An expectation value from energy bounds for a cosh-type well in three-dimensional hyperbolic space

(a) A particle in three-dimensional hyperbolic space of curvature −1 has H = −∇² + V with V = (1/4) cosh⁴r − 8 sech²r − 6 sech⁴r (ħ²/2m = 1), where r is the distance from a fixed point. E₀ is its lowest energy. Enclose ⟨sech⁴r⟩₀, the average in the eigenstate of energy E₀.
(b) As in (a), with V = (1/4) cosh⁴r − 12 sech²r − 6 sech⁴r.

Bounds are rounded outwards (lower ones down, upper ones up). Gaps and percentages come from the rounded numbers as printed.

(a) The ground state has no node, so work among radial states. Here ∇²ψ = ψ″ + 2ψ′ coth r, with weight sinh²r. Put y = sech²r ∈ (0, 1], so that y′ = −2y tanh r, tanh²r = 1 − y and V = 1/(4y²) − 8y − 6y².

If H + λO ≥ e, then E₀ + λ⟨O⟩₀ ≥ e. With an upper bound on E₀, each sign of λ bounds ⟨O⟩₀ from one side. Here O = y². Take ψ = (1 − y/2)φ with φ = sech⁵r, so that ψ′/φ = (7y/2 − 5) tanh r. Averaging over the normalized φ², ⟨yⁿ⁺¹⟩/⟨yⁿ⟩ = 2(n + 4)/(2n + 11), so ⟨1/y²⟩ = 21/8, ⟨1/y⟩ = 3/2, ⟨y⟩ = 8/11, ⟨y²⟩ = 80/143, ⟨y³⟩ = 64/143 and ⟨y⁴⟩ = 896/2431. Then
  norm = ⟨1 − y + y²/4⟩ = 1 − 8/11 + 20/143 = 59/143
  kinetic = ⟨25 − 60y + 189y²/4 − 49y³/4⟩ = 25 − 480/11 + 3780/143 − 784/143 = 331/143
  potential = ⟨1/(4y²) − 1/(4y) + 1/16 − 8y + 2y² + 4y³ − 3y⁴/2⟩ = 21/32 − 3/8 + 1/16 − 64/11 + 160/143 + 256/143 − 1344/2431 = −242571/77792
and E₀ ≤ (331/143 − 242571/77792)/(59/143) < −1.947. That decimal is used below.

For real W(r), integrating ‖ψ′ + Wψ‖² by parts gives H = A†A + U, with A = d/dr + W and U = V + div W − W², where div W = W′ + 2W coth r. As A†A ≥ 0, H ≥ inf U, and a number lies under U if the difference can be written with no negative term.

With λ = 3, V becomes 1/(4y²) − 8y − 3y². For W = (1/(4y) + 31/10) tanh r,
  div W = 1/y + 119/20 + 31y/10 and W² = 1/(16y²) + 119/(80y) + 403/50 − 961y/100
  U = 3/(16y²) − 39/(80y) − 211/100 + 471y/100 − 3y²
  y²(U + 23/30) = 3/16 − 39y/80 − 403y²/300 + 471y³/100 − 3y⁴ = (y − 5/12)²[(1 − y)(79/100 + 3y) + 7031/48000] + (1323/16000)(y − 415/756)² ≥ 0
so H + 3O ≥ −23/30 > −0.767. Hence ⟨O⟩₀ ≥ (−23/30 + 1.947)/3 = 3541/9000 > 0.393.

With λ = −3, V becomes 1/(4y²) − 8y − 9y². For W = (41/10 + 4y²/15) tanh r,
  div W = 41/5 + 41y/10 − 8y²/15 + 4y³/3 and W² = 1681/100 − 1681y/100 + 164y²/75 − 164y³/75 + 16y⁴/225 − 16y⁵/225
  U = 1/(4y²) − 861/100 + 1291y/100 − 293y²/25 + 88y³/25 − 16y⁴/225 + 16y⁵/225
  y²(U + 11/3) = 1/4 − 1483y²/300 + 1291y³/100 − 293y⁴/25 + 88y⁵/25 − 16y⁶/225 + 16y⁷/225 = (y − 1/2)²[(1 − y)[y(1 − y)(836/225 + 32y/225 + 16y²/225) + 209y/225 + 149/180] + 647/10080] + (361/10080)(y − 33/38)² ≥ 0
so H − 3O ≥ −11/3 > −3.667. Hence ⟨O⟩₀ ≤ (−11/3 + 1.947)/(−3) = 5159/9000 < 0.574.

So 0.393 ≤ ⟨sech⁴r⟩₀ ≤ 0.574, a gap of 74% of the observable's standard deviation (0.246). Numerically (uncertified) ⟨sech⁴r⟩₀ ≈ 0.4889. On the same scale the lower bound misses it by 39%, and the upper by 35%.

(b) Put y = sech²r ∈ (0, 1], so that y′ = −2y tanh r, tanh²r = 1 − y and V = 1/(4y²) − 12y − 6y².

Take ψ = (1 − y/3)φ with φ = sech⁵r, so that ψ′/φ = (7y/3 − 5) tanh r. Averaging over the normalized φ², ⟨yⁿ⁺¹⟩/⟨yⁿ⟩ = 2(n + 4)/(2n + 11), so ⟨1/y²⟩ = 21/8, ⟨1/y⟩ = 3/2, ⟨y⟩ = 8/11, ⟨y²⟩ = 80/143, ⟨y³⟩ = 64/143 and ⟨y⁴⟩ = 896/2431. Then
  norm = ⟨1 − 2y/3 + y²/9⟩ = 1 − 16/33 + 80/1287 = 743/1287
  kinetic = ⟨25 − 145y/3 + 259y²/9 − 49y³/9⟩ = 25 − 1160/33 + 20720/1287 − 3136/1287 = 4519/1287
  potential = ⟨1/(4y²) − 1/(6y) + 1/36 − 12y + 2y² + 8y³/3 − 2y⁴/3⟩ = 21/32 − 1/4 + 1/36 − 96/11 + 160/143 + 512/429 − 1792/7293 = −396311/63648
and E₀ ≤ (4519/1287 − 396311/63648)/(743/1287) < −4.703. That decimal is used below.

With λ = 3, V becomes 1/(4y²) − 12y − 3y². For W = (1/(5y) + 18/5) tanh r,
  div W = 4/(5y) + 7 + 18y/5 and W² = 1/(25y²) + 7/(5y) + 288/25 − 324y/25
  U = 21/(100y²) − 3/(5y) − 113/25 + 114y/25 − 3y²
  y²(U + 17/5) = 21/100 − 3y/5 − 28y²/25 + 114y³/25 − 3y⁴ = (y − 2/5)²[(1 − y)(21/25 + 3y) + 54/9125] + (2209/9125)(y − 261/470)² ≥ 0
so H + 3O ≥ −17/5 = −3.4. Hence ⟨O⟩₀ ≥ (−17/5 + 4.703)/3 = 1303/3000 > 0.434.

With λ = −3, V becomes 1/(4y²) − 12y − 9y². For W = (9/2 + 11y²/40) tanh r,
  div W = 9 + 9y/2 − 11y²/20 + 11y³/8 and W² = 81/4 − 81y/4 + 99y²/40 − 99y³/40 + 121y⁴/1600 − 121y⁵/1600
  U = 1/(4y²) − 45/4 + 51y/4 − 481y²/40 + 77y³/20 − 121y⁴/1600 + 121y⁵/1600
  y²(U + 257/40) = 1/4 − 193y²/40 + 51y³/4 − 481y⁴/40 + 77y⁵/20 − 121y⁶/1600 + 121y⁷/1600 = (1 − y)[y(y − 1/2)²[(1 − y)(25971/6400 + 121y/800 + 121y²/1600) + 1467/6400] + (3527/5120)(y − 3/5)² + 257/128000 + 31y/6400] ≥ 0
so H − 3O ≥ −257/40 = −6.425. Hence ⟨O⟩₀ ≤ (−257/40 + 4.703)/(−3) = 287/500 = 0.574.

So 0.434 ≤ ⟨sech⁴r⟩₀ ≤ 0.574, a gap of 58% of the observable's standard deviation (0.242). Numerically (uncertified) ⟨sech⁴r⟩₀ ≈ 0.5180. On the same scale the lower bound misses it by 35%, and the upper by 23%.